Anisotropic three-photon Rabi model with a Kerr term: bounds on ⟨σz⟩

A doublet (σz = ±1, σ₊ = σ₋† = |↑⟩⟨↓|) couples to an untruncated oscillator a. In units of a's quantum,
H = a†a + 2.5σz + 0.1a†²a² + 0.3(a³σ₊ + a†³σ₋) + 0.1(a†³σ₊ + a³σ₋).
Enclose ⟨σz⟩ in the lowest of the states that H connects to |0,↓⟩ (no quanta).

Bounds are rounded outwards (lower ones down, upper ones up), and pivots are rounded down. Widths come from the printed numbers.

a³σ₊ annihilates |0,↓⟩, and a†³σ₊ and a†³σ₋ alternately generate |0,↓⟩, |3,↑⟩, |6,↓⟩, |9,↑⟩, |12,↓⟩, …. In this chain d(n) = ⟨n|H|n⟩ and β(n) = ⟨n−1|H|n⟩², counting sites from 0.
|6j,↓⟩: d(2j) = 6j − 2.5 + 0.1(6j)(6j−1) = 3.6j² + 5.4j − 2.5, β(2j) = 0.09(6j)(6j−1)(6j−2).
|6j+3,↑⟩: d(2j+1) = (6j+3) + 2.5 + 0.1(6j+3)(6j+2) = 3.6j² + 9j + 6.1, β(2j+1) = 0.01(6j+3)(6j+2)(6j+1).
Thus d = −2.5, 6.1, 6.5, 18.7, 22.7, 38.5, 46.1, 65.5, … and β = 0, 0.06, 10.8, 5.04, 118.8, 27.3, 440.64, 79.8, ….

The lowest state is a trial state for H + εσz, whose lowest level therefore obeys E(ε) ≤ E(0) + ε⟨σz⟩. So E(0) is needed from above, and E(±ε) from below. The state ψ = (100, −3, 1) has Σψ² = 10010 and Σdψ² = −25000 + 54.9 + 6.5 = −24938.6, and the links subtract 2(300√0.06 + 3√10.8) ≥ 166.6, so ⟨H⟩ ≤ (−24938.6 − 166.6)/10010 ≤ −2.508. Its own value of σz, (−10000 + 9 − 1)/10010 ≈ −0.998, is no bound.

For ε = 0.05, d(2j) = 3.6j² + 5.4j − 2.55 and d(2j+1) = 3.6j² + 9j + 6.15. For any weight q > 0, a link can lower the energy by at most qψ(n)² + (β/q)ψ(n−1)², by a completed square. So H ≥ diag R, with R(n) = d(n) − q(n) − β(n+1)/q(n+1) and q(0) = 0. The weights q(2j) = 0.1(6j)(6j−1) and q(2j+1) = 0.1(6j+3)(6j+2) give
R(2j) = 3.6j² + 5.4j − 2.55 − 0.1(6j)(6j−1) − 0.1(6j+1) = 5.4j − 2.65,
R(2j+1) = 3.6j² + 9j + 6.15 − 0.1(6j+3)(6j+2) − 0.9(6j+4) = 0.6j + 1.95.
Beyond site 3, R(n) ≥ R(5) = 3.15 ≥ x = −2.5582, so there the pivots of H − x, eliminated inwards by p(n) = d(n) − x − β(n+1)/p(n+1), are at least q(n). From q(4) = 13.2, rounding down:
p(3): 21.3082 − 118.8/13.2 → 12.3082
p(2): 9.0082 − 5.04/12.3082 → 8.5987
p(1): 8.7082 − 10.8/8.5987 → 7.4521
p(0): 0.0082 − 0.06/7.4521 → 0.0001
All are positive, so E(0.05) ≥ −2.5582.

For ε = −0.05, d(2j) = 3.6j² + 5.4j − 2.45 and d(2j+1) = 3.6j² + 9j + 6.05. The same q gives R(2j) = 5.4j − 2.55 and R(2j+1) = 0.6j + 1.85. Beyond site 3, R(n) ≥ R(5) = 3.05 ≥ x = −2.4584, and from q(4) = 13.2:
p(3): 21.1084 − 118.8/13.2 → 12.1084
p(2): 9.0084 − 5.04/12.1084 → 8.5921
p(1): 8.5084 − 10.8/8.5921 → 7.2514
p(0): 0.0084 − 0.06/7.2514 → 0.0001
So E(−0.05) ≥ −2.4584.

Hence ⟨σz⟩ ≥ (−2.5582 + 2.508)/0.05 = −1.004 (which is trivial) and ⟨σz⟩ ≤ (−2.508 + 2.4584)/0.05 = −0.992. With more digits in the energies:
last site kept | ε | lower | upper | width/range of σz
1 | ±0.1 | −1.05 | −0.94 | 0.055
1 | ±0.01 | −1.50 | −0.49 | 0.51
1 | ±0.001 | −6.0 | 4.1 | 5.1
3 | ±0.1 | −0.99811 | −0.99743 | 3.4e-4
3 | ±0.01 | −1.0006 | −0.9949 | 0.0029
3 | ±0.001 | −1.026 | −0.970 | 0.028
8 | ±0.1 | −0.99785 | −0.99772 | 6.5e-5
8 | ±0.01 | −0.997792 | −0.997779 | 6.5e-6
8 | ±0.001 | −0.9977863 | −0.9977848 | 7.5e-7

The curvature −E″(0) ≈ 0.0012 adds about 0.0012|ε| to the width at small ε, while errors in the energies are divided by |ε|. From the row with last site 8 and ε = ±0.001, −0.9977863 ≤ ⟨σz⟩ ≤ −0.9977848.